Covering a molecule with small reduced density matrices: 10 electrons in 9 orbitals of Cu(CN)H⁺

Cu(CN)H⁺, linear at the metal. It lies along z. Bond lengths in Å: Cu–C 1.83; C–N 1.17; Cu–H 1.51. We keep 10 electrons in 9 delocalized RHF/def2-SVP orbitals, named by their main parts, and freeze the other 32. Filled in the mean field: 1 = dx²−y²(Cu), 2 = σ(Cu–H) + sp(C), 3 = σ(Cu–H) − sp(C), 4 = πx(C–N), 5 = πy(C–N). Empty: 6 = s(Cu) + σ*(C–Cu–H), 7 = s(Cu) − σ*(C–Cu–H), 8 = πx*(C–N), 9 = πy*(C–N).

H = Σ h_pq E_pq + ½ Σ (pq|rs)(E_pq E_rs − δ_qr E_ps), where E_pq = a_p†a_q + b_p†b_q, and a and b annihilate up and down electrons. Our bounds are for this finite model, defined by these rounded integrals, with h_pq = h_qp, (pq|rs) = (qp|rs) = (rs|pq) and all others zero. Repulsion integrals under 15 were replaced by their mean field. All energies are in millihartree.
h11 = −5119, h22 = −4618, h33 = −3850, h44 = −3607, h55 = −3607, h66 = −3801, h77 = −3061, h88 = −3333, h99 = −3333, h23 = 181, h26 = 680, h27 = −255, h36 = 497, h37 = −478, h48 = −289, h59 = −289, h67 = 376
(11|11) = 1083, (11|22) = 635, (11|33) = 404, (11|44) = 218, (11|55) = 218, (11|66) = 591, (11|77) = 407, (11|88) = 228, (11|99) = 228, (22|22) = 560, (22|33) = 436, (22|44) = 270, (22|55) = 270, (22|66) = 465, (22|77) = 384, (22|88) = 288, (22|99) = 288, (33|33) = 415, (33|44) = 286, (33|55) = 286, (33|66) = 357, (33|77) = 352, (33|88) = 305, (33|99) = 305, (44|44) = 510, (44|55) = 469, (44|66) = 191, (44|77) = 229, (44|88) = 521, (44|99) = 483, (55|55) = 510, (55|66) = 191, (55|77) = 229, (55|88) = 483, (55|99) = 521, (66|66) = 455, (66|77) = 351, (66|88) = 197, (66|99) = 197, (77|77) = 330, (77|88) = 241, (77|99) = 241, (88|88) = 559, (88|99) = 515, (99|99) = 559
(12|12) = 18, (16|16) = 20, (23|23) = 150, (26|26) = 112, (27|27) = 68, (28|28) = 15, (29|29) = 15, (34|34) = 16, (35|35) = 16, (36|36) = 68, (37|37) = 72, (38|38) = 25, (39|39) = 25, (45|45) = 20, (48|48) = 154, (49|49) = 15, (58|58) = 15, (59|59) = 154, (67|67) = 56, (89|89) = 22
(11|23) = 106, (11|26) = −240, (11|27) = 153, (11|36) = −110, (11|37) = 56, (11|48) = 50, (11|59) = 50, (11|67) = −104, (22|23) = 22, (22|26) = −124, (22|27) = 50, (22|36) = −57, (22|37) = 53, (22|48) = 73, (22|59) = 73, (22|67) = −87, (33|23) = −16, (33|26) = −22, (33|27) = −23, (33|37) = 29, (33|48) = 75, (33|59) = 75, (33|67) = −60, (44|23) = −100, (44|27) = −31, (44|36) = −46, (44|37) = 68, (44|48) = −31, (44|59) = −28, (55|23) = −100, (55|27) = −31, (55|36) = −46, (55|37) = 68, (55|48) = −28, (55|59) = −31, (66|23) = 92, (66|26) = −104, (66|27) = 61, (66|36) = −22, (66|48) = 37, (66|59) = 37, (66|67) = −79, (77|23) = 24, (77|26) = −30, (77|48) = 52, (77|59) = 52, (77|67) = −56, (88|23) = −112, (88|27) = −37, (88|36) = −50, (88|37) = 78, (88|48) = −39, (88|59) = −35, (99|23) = −112, (99|27) = −37, (99|36) = −50, (99|37) = 78, (99|48) = −35, (99|59) = −39
(12|16) = −16, (23|26) = −20, (23|27) = 40, (23|36) = 48, (23|37) = −70, (23|48) = −38, (23|59) = −38, (23|67) = −45, (24|38) = −15, (25|39) = −15, (26|27) = −73, (26|36) = 65, (26|37) = −39, (26|67) = 25, (27|36) = −37, (27|48) = −15, (27|59) = −15, (28|34) = −15, (28|38) = −19, (29|35) = −15, (29|39) = −19, (34|38) = 19, (35|39) = 19, (36|37) = −54, (37|48) = 30, (37|59) = 30, (45|89) = 19, (48|59) = 124, (49|58) = 15

We want to raise a lower bound on the energy E of the lowest singlet by treating small clusters of orbitals exactly. Which clusters should they be, and how much does it matter that they agree where they overlap? The variational 2-RDM (two-electron reduced density matrix) lower bound, or bootstrap, is a semidefinite program. Its unknowns are the one- and two-body moments (expectation values), and it minimizes ⟨H⟩ under conditions that the true state meets. The moments that it finds, the minimizer, need not be those of any state. They can be taken real, and averaged over spin rotations and the changes of orbitals' signs that leave H unchanged. We start with the sum rules ⟨N⟩ = 10, ⟨E_pq N⟩ = 10⟨E_pq⟩ and ⟨S²⟩ = 0, and with ⟨O†O⟩ ≥ 0 for every O that removes two electrons (the P condition), adds two (Q) or moves one (G). At each step we try several further conditions, and keep the cheapest that gains at least half as much as the best.

For orbital 1, say, α1 = a1†a1, β1 = b1†b1, α1′ = 1 − α1, n1 = E11, m1 = 2 − n1, S1 is its spin, and z1, s1 and d1 project on zero, single and double occupation. A configuration lists the number of electrons in each orbital. The upper bound comes from a truncated configuration-interaction (CI) trial state, here CISDTQ (up to four electrons moved from 222220000), at −25185.631. Its main configurations, with their weights rounded down, are 222220000 71.2%, 211222000 7.4%, 220222000 4.7%, 221221000 4.0%, 202222000 2.1%, 222110011 1.7%. We build several such states with the help of full CI, which is affordable here, and pick one with a small error. Full CI also guides the search, by showing how much is left to gain. Numbers are computed in floating point unless they are called proved. Proved bounds are rounded outwards. Unproved energies and gains can be off by 1 in their last digit, as we round them so that they add up. Working uses the printed numbers, an expectation value given without working uses the unrounded moments, and a 0 may be a small number rounded.

Step 1. P, Q and G give −25220.363, which leaves a gap of 34.732. We show a few of the moments, rounded, in units of 10⁻³. We mostly pick ones that differ a lot from the trial state's, or that a test below depends on.
moment | meaning | trial state | minimizer
d6 | orbital 6 doubly occupied | 155 | 92
d8 | πx*(C–N) doubly occupied | 21 | 35
m3n7 | holes in orbital 3 times electrons in orbital 7 | 45 | 90
S4·S6 | spin correlation of πx(C–N) and orbital 6 | 0 | −119
S5·S6 | spin correlation of πy(C–N) and orbital 6 | 0 | −119
S5·S8 | spin correlation of πy(C–N) and πx*(C–N) | 5 | 18
E62 | an electron from orbital 2 to orbital 6 | 91 | 141
Against the trial state, the minimizer changes the terms of H that move no electrons by −8.31. Among the others, it saves most on moving an electron from orbital 2 to orbital 6 (−11.33), then an electron from orbital 2 to orbital 7 (−6.74), then a pair from orbital 2 to orbital 7 (−6.48).
With K = n6 + n7 + n8 + n9 electrons excited, ⟨K(K − 1)⟩/⟨K⟩ would be 1 for double excitations alone. It is 1.14 in the trial state and 1.71 in the minimizer, whose excitations come in larger bunches.

Erdahl's T1 condition is ⟨O†O + OO†⟩ ≥ 0 for any sum O of products of three annihilators. The three-body terms cancel. T2 is like T1, but for products of a creator followed by two annihilators. The negative eigenvalues of the whole T1 matrix, over spin orbitals, add up to −1255 in those units, with most weight on products of the orbitals 458 (9%), 459 (9%), 366 (7%) and 367 (4%). Those of T2 add up to −4732, led by 6†48 (3%), 6†59 (3%), 4†36 (2%) and 5†36 (2%).

To find the numbered tests, we scan thousands of simple inequalities at the minimizer, and pick a few that it breaks, favouring short ones with a large estimated gain.

(1) The spin of πy(C–N) can couple to πx*(C–N) only while that holds one electron, and S5·S8 is −¾ in a singlet and ¼ in a triplet. So S5·S8 ≤ ¼ s8.
⟨¼ s8 − S5·S8⟩ = ¼(19) − 18 = −13.25, which is impossible. The trial state gives 1.1.

(2) X = n6 + n7 − m3, the electrons in orbitals 3, 6 and 7 less 2, takes integer values, so X² ≥ X.
⟨X⟩ = ⟨n6 + n7 − m3⟩ = 621 + 59 − 267 = 413
⟨X²⟩ = ⟨m3 + n6 + n7 + 2 z3 + 2 d6 + 2 d7 − 2 m3n6 − 2 m3n7 + 2 n6n7⟩ = 267 + 621 + 59 + 2(74) + 2(92) + 2(21) − 2(461) − 2(90) + 2(60) = 339
⟨½X(X − 1)⟩ = ½(339) − ½(413) = −37, which is impossible. The trial state gives 36.

We can ask that a few orbitals have a positive reduced density matrix, with only the electron numbers and spins that the other orbitals can complete. Its higher moments are new unknowns, shared with any other condition on those orbitals.
A condition's cost is its number of Lagrange multipliers: one for an equation or inequality, and r(r + 1)/2 for each spin block with r rows, which makes 10044 for P, Q and G. Its least eigenvalue is that of its matrix at the current minimizer, in the moments' units, with a row for each distinct product of operators. Its gain is the rise in the bound when we add it and solve again. A density matrix has a row for each allowed state. Higher moments are chosen to make the least eigenvalue as large as possible, even where kept conditions share them.
We rank the small sets of orbitals by an estimate of their gain, and try the leading ones and a few others.
condition | cost | least eigenvalue | gain
density matrix of {5,8} | 15 | −6.4 | 0.539
density matrix of {2,3,7} | 105 | −0.81 | 2.148
density matrix of {3,4,7} | 105 | −0.31 | 0.006
density matrix of {3,6,7} | 105 | −1.8 | 3.759
density matrix of {4,8,9} | 105 | −1.6 | 2.555
density matrix of {5,8,9} | 105 | −1.6 | 2.555
We keep the density matrix of {3,6,7}, and the gap falls to 30.973.

T2′ extends T2 by letting each of its two squares add its own single annihilators, on any of the same orbitals, to O. Braces limit O to some orbitals. Doublet or quartet limits O to that spin. Occupation probabilities are only the diagonal of a density matrix: each pattern of up and down electrons on the orbitals gets a nonnegative probability. Three-positivity is ⟨O†O⟩ ≥ 0 for every O with terms of degree one and three, with the three-body moments as new unknowns.
How much of that density matrix was needed? Each of these follows from it, and is tried in its place.
condition | cost | least eigenvalue | gain | part of its gain
occupation probabilities of {3,6,7} | 36 | −1.4 | 1.518 | 40%
T1 on {3,6,7} | 37 | −27 | 1.346 | 36%
quartet T2 on {3,6,7} | 45 | −7.5 | 0.568 | 15%
density matrices of {3,6}, {3,7} and {6,7} | 45 | −3.5 | 1.199 | 32%
T2′ on {3,6,7} | 606 | −7.5 | 0.588 | 16%
T1 on {3,6,7} plus T2′ on {3,6,7} | 643 | – | 1.692 | 45%
three-positivity on {3,6,7} | 1094 | −13 | 3.206 | 85%

Step 2.
moment | meaning | trial state | minimizer
m4n8 | holes in πx(C–N) times electrons in πx*(C–N) | 104 | 163
S4·S6 | spin correlation of πx(C–N) and orbital 6 | 0 | −112
S4·S9 | spin correlation of πx(C–N) and πy*(C–N) | 5 | 18
S5·S6 | spin correlation of πy(C–N) and orbital 6 | 0 | −112
E62 | an electron from orbital 2 to orbital 6 | 91 | 131
⟨K(K − 1)⟩/⟨K⟩ is 1.73, against 1.14 in the trial state.

(3) This tests the spins and occupations of πx(C–N), πx*(C–N) and πy*(C–N) with the T2 operators u = a9†a4a8, v = b9†b4a8 and w = b8†a4b9, writing (u,v) for ⟨u†v + vu†⟩.
(u,u) = ⟨α4α8α9′ + α4′α8′α9⟩ = ⟨α8 − α4′α8 + α4′α9 − α8α9⟩ = 44 − 44 + 12 − 17 = −5, which is already impossible
(v,v) = ⟨β4α8β9′ + β4′α8′β9⟩ = ⟨α8 − β4′α8 + β4′β9 − α8β9⟩ = 44 − 38 + 12 − 20 = −2, which is already impossible
(w,w) = ⟨α4β8′β9 + α4′β8β9′⟩ = ⟨β9 + α4′β8 − α4′β9 − β8β9⟩ = 44 + 38 − 24 − 17 = 41
(u,v) = ⟨a4†b9†b4a9⟩ = −12
(u,w) = ⟨a9†b9†b8a8⟩ = 10
(v,w) = 0
For O = 3u + 2v − w, (O,O) = 9(−5) + 4(−2) + 41 + 12(−12) − 6(10) − 4(0) = −216, which is impossible. The trial state gives 28.5.

(4) W = S5·S9 − 3 S4·S9 vanishes unless πy*(C–N) has an unpaired electron. If only orbital 5 has one too, W ≥ −¾, and if only 4 has, W ≥ −¾. If both have, W is −½ in the quartet and ½ ± ½√13 in the doublets. So, rounding down, W ≥ −(11/8) s9.
⟨(11/8) s9 + S5·S9 − 3 S4·S9⟩ = (11/8)(20) + (−9) − 3(18) = −35.5, which is impossible. The trial state gives 3.6.

condition | cost | least eigenvalue | gain
density matrix of {1,3,8} | 105 | 0.04 | 0.000
density matrix of {4,5,9} | 105 | −1.6 | 1.917
density matrix of {4,8,9} | 105 | −1.6 | 2.330
density matrix of {5,8,9} | 105 | −1.6 | 2.330
We keep the density matrix of {4,8,9}, and the gap falls to 28.643.

Step 3.
moment | meaning | trial state | minimizer
m5 | holes in πy(C–N) | 65 | 249
z5 | πy(C–N) empty | 20 | 25
m5n9 | holes in πy(C–N) times electrons in πy*(C–N) | 104 | 175
S5·S6 | spin correlation of πy(C–N) and orbital 6 | 0 | −151
E62 | an electron from orbital 2 to orbital 6 | 91 | 134
⟨K(K − 1)⟩/⟨K⟩ is 1.73, against 1.14 in the trial state.

The negative eigenvalues of T1 add up to −1160, led by 458 (7%), 459 (5%), 366 (5%) and 237 (5%). Those of T2 add up to −4099, led by 6†59 (4%), 5†26 (3%), 5†36 (2%) and 6†58 (2%).

(5) X = α5′ + β5′ − α9 takes integer values, so X(X − 1) ≥ 0.
⟨½X(X − 1)⟩ = ⟨α9 + α5′β5′ − α5′α9 − β5′α9⟩ = 45 + 25 − 45 − 42 = −17, which is impossible. The trial state gives 1.3.

An independent density matrix keeps its higher moments to itself, which matters only if it has two or more orbitals in common with another.
condition | cost | least eigenvalue | gain if independent | gain
density matrix of {5,9} | 15 | −4.3 | – | 1.226
density matrix of {1,7,8} | 105 | 0.05 | – | 0.000
density matrix of {4,5,8} | 105 | −1.5 | 1.077 | 1.082
density matrix of {4,5,9} | 105 | −1.1 | 1.516 | 1.521
density matrix of {5,6,8} | 105 | −1.6 | – | 0.758
density matrix of {5,8,9} | 105 | −1.5 | 2.711 | 2.813
We keep the density matrix of {5,8,9}, and the gap falls to 25.830.

Step 4.
moment | meaning | trial state | minimizer
n6n9 | electrons in orbital 6 times electrons in πy*(C–N) | 24 | 146
S4·S6 | spin correlation of πx(C–N) and orbital 6 | 0 | −89
S5·S6 | spin correlation of πy(C–N) and orbital 6 | 0 | −89
E62 | an electron from orbital 2 to orbital 6 | 91 | 129
E72² | a pair from orbital 2 to orbital 7 | −81 | −168
Against the trial state, the minimizer changes the terms of H that move no electrons by +14.61. Among the others, it saves most on moving an electron from orbital 2 to orbital 6 (−13.45), then a pair from orbital 2 to orbital 7 (−5.95), then a pair from πx(C–N) to πx*(C–N) (−5.53).
⟨K(K − 1)⟩/⟨K⟩ is 1.74, against 1.14 in the trial state.

(6) This tests a diagonal element of T2 on πy(C–N), orbital 6 and πy*(C–N), with u = b6†a5a9.
(u,u) = ⟨α5β6′α9 + α5′β6α9′⟩ = ⟨α9 + α5′β6 − α5′α9 − β6α9⟩ = 43 + 24 − 41 − 38 = −12, which is impossible. The trial state gives 1.9.

condition | cost | least eigenvalue | gain if independent | gain
density matrix of {2,3,6} | 105 | −2.5 | 2.140 | 2.156
density matrix of {2,3,7} | 105 | −0.42 | 0.873 | 0.935
density matrix of {3,4,9} | 105 | 0.03 | 0.000 | 0.000
density matrix of {4,5,9} | 105 | −0.51 | 0.928 | 0.975
density matrix of {4,6,8} | 105 | −1.0 | 0.360 | 0.393
density matrix of {5,6,9} | 105 | −1.0 | 0.360 | 0.393
We keep the density matrix of {2,3,6}, and the gap falls to 23.674.

In one more step we solve with 5 conditions, but the one that we would keep narrows the gap by only 5%. We stop without it.

These four additions cost 420. Leaving out each addition in turn would lose 3.044, 2.777, 2.777 and 2.156. For comparison, P, Q and G would leave 11.681 with all of T1 at a cost of 32490, or 4.979 with all of T2′ at a cost of 332028.

For the conditions that we kept, the Lagrange multipliers write H as a constant plus terms with nonnegative expectation values (a sum-of-squares certificate, too long to print). Rounding them and the trial state, checking in exact arithmetic and rounding the result outwards proves −25209.305 ≤ E ≤ −25185.630.
Evaluating the certificate in the trial state shows where the remaining gap is, rounded so as to add up: 3.462 in P, 4.784 in Q, 13.702 in G, 0.554 in the density matrix of {3,6,7}, 0.300 in the density matrix of {4,8,9}, 0.300 in the density matrix of {5,8,9} and 0.572 in the density matrix of {2,3,6}. Full CI gives −25187.114, so 1.483 of the gap is the trial state's own error.